Boundary terms in a cluster bound for the symmetric periodic Anderson model on the simple cubic lattice at n = 2

Spin-½ electrons move on an infinite three-dimensional lattice. Each site i also has a second orbital, labelled i′. The bond vectors, in the lattice basis, are (1,0,0), (0,1,0), (0,0,1). Each site has six bonds.

  H = −Σ_bonds t T_ij + Σ_sites [(U₂/2) q_i′² − v T_ii′],

with T_ij = Σ_σ (c†_iσ c_jσ + h.c.) and q_i = n_i − 1. Here t = 1, U₂ = 8 and v = 1.5. There are n = 2 electrons per site, and e is the ground-state energy per site.

Take the cluster 000 001 010, with sites numbered 1 to 3 in that order. Sites are named by position, so 100 is the site at (1,0,0). Which equalities between the means of equivalent operators raise its lower bound on e most, starting from equal weights?

Bounds are rounded outwards (lower ones down, upper ones up). Gaps and percentages come from the printed numbers.

Averaging a ground state over the lattice's symmetries keeps its energy and gives equivalent terms equal means. So if a cluster operator h has the same total coefficient, for each type of term, as one cell of H, then e = ⟨h⟩, which is at least the lowest level λ of h over all sectors of particle number and Sᶻ. Particle–hole symmetry makes a chemical potential unnecessary. A cluster's means refer to the lowest state of h, or to a mixture if there are several. The cluster has the bonds 12 13. Equal weights give
  h = −0.5(T_11′ + T_22′ + T_33′) − 1.5(T_12 + T_13) + (4/3)(q_1′² + q_2′² + q_3′²),
and e ≥ −4.8517. The largest sector has 400 states. Some of the means that should agree are (uncertified)
  q_1′² 0.030, q_2′² 0.124;
  T_11′ 0.353, T_22′ 0.930.

Upper bounds come from trial states. Uncorrelated sites, filled at random so as to minimize just the on-site terms, have energy about −1.6056. A Hartree–Fock state in a doubled cell (local spins up to 0.44 per orbital, hardly any net spin) gives e ≤ −2.5006. Separate rods holding 1/2 of the bonds, in matrix-product states of bond dimension 50, give e ≤ −2.1674. A gap is the distance from a lower bound to −2.5006, relative to the energy −1.6056 + 2.5006 = 0.8950 gained over the uncorrelated sites.

If operators F and G are equivalent in the lattice, a multiple of F − G may be added to h, and the best one forces ⟨F⟩ = ⟨G⟩. Below, operators are averaged over the permutations generated by (2 3). We write S_i for the spin at i, X_ij = Σ_σ (c†_iσ c_jσ + h.c.)(n_i,−σ − ½), Y_ij = Σ_σ (c†_iσ c_jσ + h.c.)(n_i,−σ − n_j,−σ)² and R_kij = c†_k↑ c†_k↓ (c_i↓ c_j↑ + c_j↓ c_i↑) + h.c. For the five types of operator whose means disagree most, among simple ones on up to three orbitals, imposing just the most violated relation gives
  T_22′ − T_11′, with mean 0.577: e ≥ −4.6978;
  Y_22′ − Y_11′, with mean 0.535: e ≥ −4.6456;
  q_1² T_22′ − q_2² T_11′, with mean 0.342: e ≥ −4.7302;
  S_1·S_1′ − S_2·S_2′, with mean 0.211: e ≥ −4.6381;
  R_212′ − R_11′2, with mean 0.193: e ≥ −4.7529.
Each step below makes such trials and keeps the best, reoptimizing all coefficients. An arrow is a translation, and ~ another symmetry.
step | F | G | their sites | ⟨F⟩, ⟨G⟩ before | both after | lower bound | its rise as a share of the starting gap
1 | S_1·S_1′ | S_2·S_2′ | 000 → 001 | −0.038, −0.249 | −0.101 | −4.6381 | 9.1%
2 | T_22′ | T_11′ | 001 → 000 | 0.730, 0.381 | 0.522 | −4.5934 | 1.9%
3 | X_1′2 | X_2′1 | 000 001 ~ 001 000 | 0.136, 0.064 | 0.118 | −4.5596 | 1.4%
4 | R_212′ | R_11′2 | 001 000 ~ 000 001 | 0.167, 0.154 | 0.157 | −4.5586 | 0.04%
5 | q_2² | q_1² | 001 → 000 | 0.559, 0.495 | 0.495 | −4.5584 | 0.01%

Steps 1, 3, 4 and 5 bring in operators that h did not contain. Rounded to three decimals, the final certificate adds to h
  0.411(S_1·S_1′ − S_2·S_2′) + 0.405(T_22′ − T_11′) + 0.966(X_1′2 − X_2′1) + 0.173(R_212′ − R_11′2) + 0.004(q_2² − q_1²).
With 0, 1, 2, … electrons the lowest levels are about 4.00, 1.30, −1.32, −2.73, −4.13, −4.558, −4.558, −4.558, −4.13, −2.73, −1.32, 1.30, 4.00. The proved minimum gives e ≥ −4.5585. A separate certificate, not shown, has less rounded coefficients, and its own minimum over all particle numbers gives −4.5584.

Optimizing the weights of H's terms imposes 2 relations and gives −4.6353. Whole families (on any orbitals, primed or not), with P_ij = c†_i↑ c†_i↓ c_j↓ c_j↑ + h.c. and S_ij = ½ c†_i σ c_j + h.c. (σ being the Pauli matrices), add to that:
family | more relations | lower bound | share of that gap closed
+ X_ij | 2 | −4.5579 | 3.6%
+ S_i·S_j | 2 | −4.5858 | 2.3%
+ q_k² T_ij | 4 | −4.5959 | 1.8%
+ q_k² S_i·S_j | 6 | −4.6071 | 1.3%
+ P_ij | 2 | −4.6125 | 1.1%
+ q_i q_j | 2 | −4.6204 | 0.7%
+ Y_ij | 1 | −4.6295 | 0.3%
+ q_i² | 1 | −4.6317 | 0.2%
+ the families on up to two orbitals together | 12 | −4.5573 | 3.7%
+ the families on up to three orbitals together | 28 | −4.5562 | 3.7%
The single families' largest mismatches at the optimized weights are X_1′2 0.149 against X_2′1 0.000; S_1·S_1′ −0.069 against S_2·S_2′ −0.227; q_1² T_22′ 0.275 against q_2² T_11′ 0.178; q_2² S_1·S_1′ −0.002 against q_1² S_2·S_2′ −0.109; P_12′ 0.000 against P_1′2 −0.014; q_1 q_2′ 0.000 against q_1′ q_2 −0.014; Y_22′ 0.417 against Y_11′ 0.332; q_1² 0.496 against q_2² 0.392.
The families S_k·S_ij, R_kij, q_k T_ij and q_i² q_j², with eight relations in all, gain next to nothing alone and have no row. The last row took 2 s from a warm start, and the five chosen relations reach 99.3% of its gain over their starting point.

The gap 2.0556 of the best bound splits among the terms of H by the difference of their uncertified means:
term | coefficient per site | mean in the bound | in the best trial state | part of the gap
q_i′² | 4 | 0.04606 | 0.10841 | 0.2494
T_ii′ | −1.5 | 0.47190 | 0.75302 | −0.4217
T_ij | −3 | 1.34417 | 0.60157 | 2.2278
These approximate parts add up to 2.0555.

Result: −4.5562 ≤ e ≤ −2.5006, a gap of 230%. The lower bound comes from adding the families on up to three orbitals together, by a separate certificate that is not shown.